An electron in a fourfold-symmetric island with 5 facets

In nm, the crystal is cut out by z ≥ 0 and x + 2z ≤ 15, with their images under x → −x, y → −y and x ↔ y. Bound the lowest eigenvalue λ of the continuum −∇² with hard walls, and the confinement energy 38.1λ/m meV for an effective mass of m = 0.25 electron masses.

Bounds are rounded outwards (lower ones down, upper ones up). Gaps, percentages and energies in meV come from the printed bounds.

facet | copies | corners | area | distance from (0, 0, 7/2) | copies×area/distance
z = 0 | 1 | (−15, −15, 0), (15, −15, 0), (15, 15, 0), (−15, 15, 0) | 900 | 7/2 | 1800/7
x + 2z = 15 | 4 | (15, −15, 0), (15, 15, 0), (0, 0, 15/2) | 225√5/2 | 8√5/5 | 1125/4

The volume is 1050 + 1200 = 2250, and a ball of that volume has a lower level (Faber–Krahn), so λ ≥ 0.1493. A trial state that is constant on scaled copies of the surface gives λ ≤ π²Σ(area/distance)/(3×volume) ≈ π²×538.39/(3×2250.0), at most 0.7873.

The section at height z has the area S = 900 − 240z + 16z² for 0 ≤ z ≤ 15/2. By Faber–Krahn in the plane it costs at least V = (2.4048255…)²π/S, so the lowest level of −f″ + Vf is a lower bound. With each slab's least V, integrate −f″ + Vf = 0.277f downwards from f(15/2) = 0:

down to z | largest S | V ≥ | −f′/f
7 | 4.000 | 4.54 | 2.66
6.5 | 16.00 | 1.13 | 1.36
6 | 36.00 | 0.504 | 0.884
5.5 | 64.00 | 0.283 | 0.615
5 | 100.0 | 0.181 | 0.433
4.5 | 144.0 | 0.126 | 0.292
4 | 196.0 | 0.0926 | 0.173
3.5 | 256.0 | 0.0709 | 0.063
3 | 324.0 | 0.0560 | −0.049
2.5 | 400.0 | 0.0454 | −0.171
2 | 484.0 | 0.0375 | −0.321
1.5 | 576.0 | 0.0315 | −0.534
1 | 676.0 | 0.0268 | −0.910
0.5 | 784.0 | 0.0231 | −1.94
0 | 900.0 | 0.0201 | −257

With no node, λ ≥ 0.277. Among states even under x → −x and y → −y, Liu's Crouzeix–Raviart bound (16677 faces) puts the first two levels above 0.318 and 0.524. Given the second, Lehmann–Goerisch turns each Ritz upper bound into a lower one, here with polynomials on 76 tetrahedra:

degree | functions | lower | upper | gap/upper | time
2 | 86 | 0.331 | 0.398 | 17% | 20 ms
3 | 304 | 0.3745 | 0.3797 | 1.4% | 40 ms
4 | 740 | 0.37779 | 0.37840 | 0.16% | 0.1 s
6 | 2570 | 0.378187 | 0.378285 | 0.026% | 0.6 s

With 0.378187 ≤ λ ≤ 0.378285, the energy is 57.635 to 57.651 meV, of which Faber–Krahn proves 39% and the slices 73%. The lowest level that is odd under x → −x lies in [0.5443, 0.5479], by the same method, so it is 25.30 to 25.87 meV higher.